Particular solutions in a convex hexagon

The vertices are A(0, 0), B(2, 0), C(3, 1), D(2, 2), E(1, 2) and F(0, 1), anticlockwise. Enclose the lowest eigenvalues of the continuum −∇² with hard walls.

Bounds are rounded outwards (lower ones down, upper ones up), and the relative error ε is rounded up.

In polar coordinates about a corner, with θ = 0 on the next side and continuous across the polygon, write [ν] = J_ν(2.11r) sin νθ. If ν is a multiple of 180°/angle, this vanishes on both adjacent sides. The sum u of the terms below solves −∇²u = 2.11²u exactly, and is fitted to be small on the walls. Every fit starts from an accurate finite-element estimate of the level.

corner | angle | terms | r, θ at (1.4, 1) | value there
A | 90° | −3.74[2] + 0.68[4] | 1.720, 35.5° | −1.46337
B | 135° | 1.56[4/3] − 1.19[8/3] − 2.16[4] | 1.166, 76.0° | 1.07125
C | 90° | −3.77[2] + 1.1[4] | 1.600, 45.0° | −1.77934
D | 135° | 1.8[4/3] + 1.45[8/3] − 2.6[4] | 1.166, 59.0° | 1.25061
E | 135° | 1.64[4/3] + 0.34[8/3] − 0.47[4] | 1.077, 66.8° | 0.91575
F | 135° | 1.04[4/3] − 1.84[8/3] − 2.51[4] | 1.400, 90.0° | 1.00588

side | u at its midpoint, corner by corner | proved bound on its size along the side
AB | −0.7183 + 0.7458 + 0.1567 − 0.1939 = −0.0097 | 0.0099
BC | 0.3082 − 0.6617 − 0.2222 + 0.5735 = −0.0022 | 0.0059
CD | 1.0800 − 0.5307 + 0.0497 − 0.5966 = 0.0024 | 0.0036
DE | 0.0212 + 0.3592 − 0.3961 + 0.0167 = 0.0010 | 0.0036
EF | −1.1839 + 0.3116 + 0.5911 + 0.2790 = −0.0022 | 0.0039
FA | −0.3049 + 0.8788 − 0.6441 + 0.0708 = 0.0006 | 0.0049

On the disc of radius 0.95 about (1.4, 1), the angular mean of u is 1.0008 J₀(2.11r), whose square integrates to 1.0008²π×0.95²(J₀² + J₁²), with J₀ = 0.2213 and J₁ = 0.5764 at the rim. So ‖u‖ ≥ 1.04. Then ε = (wall maximum)√area/‖u‖ ≤ 0.0099√4.5/1.04 ≤ 0.021, and Moler–Payne puts a level between 2.11²/(1 ± ε), in [4.36, 4.55]. It is λ₁, since finite elements prove λ₂ ≥ 9.34. Longer sums, with the wavenumber refitted, give:

terms | relative error ε | lower | upper | time
24 | 0.00023 | 4.4447 | 4.4469 | 0.2 s
32 | 2.1×10⁻⁵ | 4.44571 | 4.44590 | 0.2 s
40 | 1.1×10⁻⁶ | 4.4458005 | 4.4458104 | 0.3 s
48 | 1.7×10⁻⁷ | 4.4458047 | 4.4458063 | 0.2 s

With one corner left out and all 40 terms placed at the others, ε is 0.016 without B (ν = 4/3), 0.012 without D (ν = 4/3), 0.012 without E (ν = 4/3), 0.0092 without F (ν = 4/3), 2.0×10⁻⁶ without C (ν = 2) and 1.5×10⁻⁶ without A (ν = 2).

Higher levels are enclosed in the same way, and numbered by finite-element bounds on their neighbours.

level | the one before ≤ | the next ≥ | ε, 48 terms | enclosure
2 | 4.45 | 12.6 | 5.7×10⁻⁷ | 9.426968 to 9.426980
3 | 9.43 | 16.0 | 1.4×10⁻⁷ | 12.8084160 to 12.8084197
4 | 12.9 | 20.1 | 1.2×10⁻⁶ | 16.234201 to 16.234241